Bounds on the spin states of a linear trimer of e_g ions with eight electrons

The cluster has six orbitals and eight electrons, with model parameters in eV:
- ions A, B and C: orbitals z² and x²−y² at ε = 0; U = 3, J = 0.7
Each atom has Σ εᵢnᵢ + U Σ nᵢ↑nᵢ↓, plus Kanamori's (U − 5J/2)nᵢnⱼ − 2J Sᵢ·Sⱼ + J(c†ᵢ↑c†ᵢ↓cⱼ↓cⱼ↑ + h.c.) for each pair of its orbitals. The hopping −t Σσ (c†ᵢσ cⱼσ + h.c.) has t = 1 for A(z²)–B(z²) and B(z²)–C(z²); t = 0.5 for A(x²−y²)–B(x²−y²) and B(x²−y²)–C(x²−y²).

E(S) is this finite model's lowest energy with total spin S, measured from 11.9 eV, the rounded minimum without hopping. Which spin is lowest, and how much of the Hilbert space does a proof need?

Bounds are rounded outwards (lower ones down, upper ones up). Unless stated otherwise, differences and percentages come from the printed numbers.

Write n(s) for an atom with n electrons and spin s. The atomic multiplets used below are
- A, B and C: 1(1/2) at 0; 2(1) at 0.9; 2(0) at 2.3 and 3.7; 3(1/2) at 5.5; 4(0) at 11

Sort the states of spin S into classes by the multiplet on each atom, merging classes that differ by a symmetry of the bond pattern. If a state's parts have lengths xₖ, then ⟨H⟩ ≥ Σ fₖxₖ² − 2Σ τₖₗxₖxₗ, where fₖ is class k's atomic energy and τₖₗ, for l < k, is the norm of the hopping between two classes. So this comparison matrix's lowest eigenvalue bounds E(S) from below. H also conserves the parity of the electron count in each of {A(z²), B(z²), C(z²)} and {A(x²−y²), B(x²−y²), C(x²−y²)}, so each parity sector can have its own matrix, and E(S) is at least the least of their bounds. Numerically a lowest state lies in (even, even) for S = 0, 1 and 2. There the matrix has 20 classes for S = 0, 14 classes for S = 1 and four classes for S = 2, of which the table lists the main ones.

class | A B C | f | τ to earlier rows, S = 0 | τ to earlier rows, S = 1 | τ to earlier rows, S = 2 | x² at the bound, S = 0 | true weight
1 | 3(1/2) 2(1) 3(1/2) | 0 | – | – | – | 0.159 | 0.156
2 | 3(1/2) 3(1/2) 2(1) | 0 | 0.559 to 1 | 1.04 to 1 | 1.12 to 1 | 0.293 | 0.408
3 | 2(1) 4(0) 2(1) | 0.9 | 1.58 to 2 | 1.58 to 2 | 1.58 to 2 | 0.043 | 0.081
4 | 4(0) 2(1) 2(1) | 0.9 | 1.12 to 2 | 1.12 to 2 | 1.12 to 2 | 0.067 | 0.090
5 | 3(1/2) 2(0) 3(1/2) | 1.4 | 1.37 to 2 | 1.37 to 2 | no such state | 0.109 | 0.087
6 | 3(1/2) 3(1/2) 2(0) | 1.4 | 1.37 to 1, 1.06 to 5 | 1.12 to 1, 1.06 to 5 | no such state | 0.120 | 0.055
7 | 2(1) 4(0) 2(0) | 2.3 | no such state | 1.12 to 2, 1.12 to 6 | no such state | – | –
8 | 4(0) 2(0) 2(1) | 2.3 | no such state | 1.12 to 2 | no such state | – | –
9 | 3(1/2) 2(0) 3(1/2) | 2.8 | 1.22 to 2, 0.791 to 6 | 1.22 to 2, 0.791 to 6 | no such state | 0.047 | 0.029
10 | 3(1/2) 3(1/2) 2(0) | 2.8 | 0.968 to 1, 0.791 to 5, 0.707 to 9 | 0.881 to 1, 0.791 to 5, 0.707 to 9 | no such state | 0.037 | 0.013
11 | 4(0) 2(0) 2(0) | 3.7 | 1.12 to 6 | no such state | no such state | 0.012 | 0.007
12 | 3(1/2) 4(0) 1(1/2) | 4.6 | 1.22 to 2, 0.791 to 6, 0.707 to 10 | 1.22 to 2, 0.791 to 6, 0.707 to 10 | no such state | 0.022 | 0.017
13 | 4(0) 1(1/2) 3(1/2) | 4.6 | 1.37 to 1, 1.37 to 4, 1.12 to 5, 1.00 to 9, 1.06 to 11 | 1.25 to 1, 1.12 to 4, 1.12 to 5, 0.791 to 8, 1.00 to 9 | no such state | 0.055 | 0.044
14 | 4(0) 3(1/2) 1(1/2) | 4.6 | 1.37 to 4, 1.06 to 11, 1.00 to 12 | 1.12 to 4, 0.791 to 8, 1.00 to 12 | no such state | 0.010 | 0.007
the rest | … | … | … | … | … | 0.026 | 0.006

With their entries unrounded, the whole matrices' lowest eigenvalues are at least −3.219, −3.474 and −1.954. Next, keep all states below a cut in f. Alone they give an upper bound. Keeping their coupling to the rest, whose own block is replaced by floors from its comparison matrix, gives a lower bound. For S = 0 the cuts keep 15, 51, 99 and 102 of 105 states. The last row is a verified diagonalization, and the others took 0.3 s in all.

method | E(0) | E(1) | E(2)
classes by charge alone | ≥ −3.619 | ≥ −3.380 | ≥ −2.156
classes by multiplet | ≥ −3.404 | ≥ −3.839 | ≥ −2.156
classes by multiplet and parity | ≥ −3.219 | ≥ −3.474 | ≥ −1.954
cut at 1 eV | [−3.219, −1.559] | [−3.049, −1.685] | [−1.844, −1.843]
cut at 3 eV | [−2.779, −2.142] | [−2.400, −2.084] | [−1.844, −1.843]
cut at 6 eV | [−2.587, −2.561] | [−2.391, −2.390] | [−1.844, −1.843]
cut at 10 eV | [−2.587, −2.573] | [−2.391, −2.390] | [−1.844, −1.843]
all states | [−2.5864, −2.5863] | [−2.3907, −2.3906] | [−1.8434, −1.8433]

For S = 0 the multiplet bound in the sector shown misses the last row's upper end by 0.6327 eV, or 24% of |E(0)|, which measures the gain from hopping. Making the true state's couplings between classes all negative accounts for 7% of the unrounded slack; that part is interference around loops of classes. Finer classes needn't help: for S = 1, splitting the charge classes by multiplet lowers the bound. The ground state is a singlet, and the triplet is 195.6 to 195.8 meV higher. Given its upper bound, the rows down to the cut at 3 eV already exclude the other spins shown. Comparing the bounds by multiplet and parity with each other would wrongly favour S = 1.

With every hopping scaled, the bound by multiplet and parity and a numerical eigenvector give these brackets.

factor | E(0) | E(1) | E(2) | width/|E(0)|
0.25 | [−0.409, −0.358] | [−0.530, −0.371] | [−0.386, −0.365] | 14%
0.5 | [−1.182, −0.996] | [−1.396, −0.950] | [−0.882, −0.830] | 19%
1.5 | [−5.547, −4.381] | [−5.712, −3.989] | [−3.055, −2.885] | 27%
2 | [−7.996, −6.284] | [−8.008, −5.657] | [−4.164, −3.936] | 27%